A Delsarte–Yudin test of the tensor product of simplices with 6 and 9 vertices as a ground state of 1/r² on S³⁹

N = 54 classical particles lie on the unit sphere in ℝ⁴⁰, and r is the chord between two. The energy E sums 1/r² over all 1431 pairs, and E₀ is its minimum. The candidate is the tensor products of unit vectors to the vertices of regular simplices of 6 and 9 points.

Bounds are rounded outwards (lower ones down, upper ones up). Unlike other decimals, differences from a bound (also as percentages) use its printed value.

Inner products multiply. Changing a factor contributes −1/5 and −1/8 respectively, in 5 and 8 ways.

With t = x·y = 1 − r²/2, a pair has f(t) = 1/(2 − 2t). The zonal polynomials of S³⁹ are P₁ = t, P₂ = (40t² − 1)/39, P₃ = (14t³ − t)/13, P₄ = (616t⁴ − 84t² + 1)/533, P₅ = (2024t⁵ − 440t³ + 15t)/1599, … Decimals are calculated from unrounded values, and then rounded.
t | partners n | f | P₂ | P₃ | P₄ | P₅
−1/5 | 5 | 5/12 | 1/65 | 11/1625 | −859/333125 | −133/1665625
−1/8 | 8 | 4/9 | −1/104 | 25/3328 | −83/272896 | −1471/2183168
1/40 | 40 | 20/39 | −1/40 | −61/32000 | 569/320000 | 2947/12800000
So E/N = ½ Σ n f = 12239/936. The candidate's structure factors S_k = 1 + Σ n P_k are S₁ = 0, S₂ = 0, S₃ = 1323/1300, S₄ = 173151/164000, S₅ = 1.0034, so it's a 2-design. Any configuration's S_k are sums of squares, and for h = Σ c_k P_k,
2E/N = 54c₀ − h(1) + Σ n (f − h) + Σ_(k≥1) c_k S_k.
A bound needs h ≤ f and c₁, c₂, … ≥ 0.

Interpolating f at its own −1/5, −1/5, −1/8, −1/8, 1/40, 1/40 gives Newton coefficients 5/12, 25/72, 25/81, 200/729, 8000/28431, 0.2885979, and h = 0.5133253 + 0.5378821 P₁ + (171671/312741) P₂ + 0.5201944 P₃ + 0.3995395 P₄ + 0.2279981 P₅. It proves E₀/N ≥ 12.4858, and misses the candidate by (c₃S₃ + c₄S₄ + c₅S₅)/2 ≈ 0.590.

In an ideal 2-design, the 53 partners would have Σt = −1, Σt² = 7/20. Radau quadrature puts them at −1 and the root of 80t + 1, with weights 0.34, 52.66. The divided differences of f at −1, −1/80, −1/80 are
order 0: 1/4, 40/81, 40/81
order 1: 20/81, 3200/6561
order 2: 1600/6561
Newton's products expand as
t + 1 = 1 + P₁
(t + 1)(t + 1/80) = 3/80 + (81/80) P₁ + (39/40) P₂
So h = 4427/8748 + (40/81) P₁ + (520/2187) P₂. The slack f − h = (1600/6561)(t + 1)(t + 1/80)²/(1 − t) is nonnegative on [−1, 1). Hence E₀/N ≥ (54c₀ − h(1))/2 = (54 × 4427/8748 − 401/324)/2, and
13.0447 ≤ E₀/N ≤ 13.0759.

These bounds differ by 0.0312, which is 5.9% of the 0.532 saved over random positions. Of the slack, 45.9% comes from t = −1/5, 30.9% from t = −1/8 and 23.2% from t = 1/40. The candidate is not a ground state: numerical descent reaches a verified E/N ≤ 13.0649, which is below the candidate's E/N by 0.0110, or 35% of the gap. So 13.0447 ≤ E₀/N ≤ 13.0649.

Lower degrees give 13.004 (degree 1, contacts at −0.019).